One electron on the bare nuclei of C₄H₇P (SMILES C#CC(C)P)

The 12 nuclei of C₄H₇P are fixed by this idealized Z-matrix, in bohr and degrees:
C1
C2 C1 2.25
C3 C2 2.8 C1 180
C4 C3 2.9 C2 111
P5 C3 3.5 C2 108 C4 −120
H6 C1 2 C2 180
H7 C3 2.05 C2 110 C4 120
H8 C4 2.05 C3 112 C2 −60
H9 C4 2.05 C3 111 C2 60
H10 C4 2.05 C3 111 C2 180
H11 P5 2.65 C3 97 C2 50
H12 P5 2.65 C3 97 C2 −45
One nonrelativistic electron in ℝ³ has H = −½Δ − Σ Zᵢ/rᵢ in atomic units. We enclose the deepest levels of this ion, C₄H₇P⁴⁵⁺.

Bounds are rounded outwards (lower ones down, upper ones up). Percentages come from the printed numbers.

Near a nucleus Z, the other 11 attract by Φ + U₁ + U₂ + …, where the multipole Uₗ has the angular mean square (Mₗrˡ)²/(2l+1), so M₁ is the field. Its 1s level should be near e = −Z²/2 − Φ. Distances are shown rounded, but all sums use them unrounded.
P5: Φ = 6/6.98 + 6/5.11 + 6/3.5 + 6/5.24 + 1/8.79 + 1/4.62 + 2×1/5.61 + 1/7.09 + 2×1/2.65 ≈ 6.476, so e ≈ −118.976. The fields, 0.49 from C3, 0.23 from C2, 0.22 from C4, 0.14 from H11 and 7 more, combine to M₁ = 1.09; M₂ = 0.161 and M₃ = 0.058.

Cutting space into disjoint balls and their exterior, with Neumann conditions, lowers every level. For a nucleus alone in a ball of radius d, the slopes of hydrogen's regular s and p solutions at Zd give floors, in units of Z²: P (d = 1) has its first two levels above −0.501×225 and −0.126×225; C (d = 0.7) has no level under −0.522×36; H (d = 0.6) has no level under −2.557. In P5's ball the others attract by at most Σ Z/(distance − 1) ≈ 6/5.98 + 6/4.11 + 6/2.5 + 6/4.24 + 1/7.79 + 1/3.62 + 2×1/4.61 + 1/6.09 + 2×1/1.65, which rounds up to 8.5. The exterior's potential is harmonic, so it is lowest on some ball's surface. For each ball, here are that attraction, the floors under its first two levels, and the floor under the potential on its surface.
ball | others | first | second | surface
C1 | 10.5 | −29.3 | – | −19.1
C2 | 13.3 | −32.1 | – | −21.9
C3 | 14.7 | −33.5 | – | −23.3
C4 | 11.6 | −30.4 | – | −20.2
P5 | 8.5 | −121.3 | −36.9 | −23.5
H7 (the worst H) | 13.7 | −16.3 | – | −15.4
So at most one level lies under ρ = −36.9, set by P5's second level, and the ground energy is at least −121.3, against −1058 for the united atom. The balls tried give no ρ a full hartree above the 1s levels of C, so those aren't enclosed.

With that count, Temple's lower bound lies about σ²/(−36.9 − e) under the energy of a trial function with variance σ². A plain 1s has σ² ≈ M₁²/Z² + 9M₂²/2Z⁴ + 45M₃²/Z⁶. The factor 1 + Σ Uₗ(1/(lZ²) + r/((l+1)Z)), over l ≤ L, cancels those multipoles and gains about 9M₁²/4Z⁴ + 15M₂²/2Z⁶ + 525M₃²/8Z⁸.
P5: σ² ≈ 1.09²/225 + 0.161²/11250 + 0.058²/253125 ≈ 0.0053, and with every remainder bounded it is at most 0.0054, costing 0.0054/82.1 = 6.6×10⁻⁵. Polarizing gains 5.3×10⁻⁵ + 1.7×10⁻⁸ + 8.6×10⁻¹¹, and leaves σ² ≤ 2.6×10⁻⁶, 3.5×10⁻⁸, 2.1×10⁻⁸ for L = 1, 2, 3.

Temple's and Ritz's bounds take 0.1 s of interval arithmetic. The table has the level's enclosure without polarization, its widths before rounding as L grows, and the best enclosure.
level | near | L=0 | widths at L=1, 2, 3 | best | width/Φ
1 | P5 | [−118.976192, −118.976126] | 3×10⁻⁸, 4×10⁻¹⁰, 2×10⁻¹⁰ | [−118.976179834, −118.976179832] | 3×10⁻⁸%

To more digits P5's e is in [−118.9761268, −118.9761267], so level 1 lies between 5.30×10⁻⁵ and 5.32×10⁻⁵ below it. The balls' −121.3 was 2.0% too low.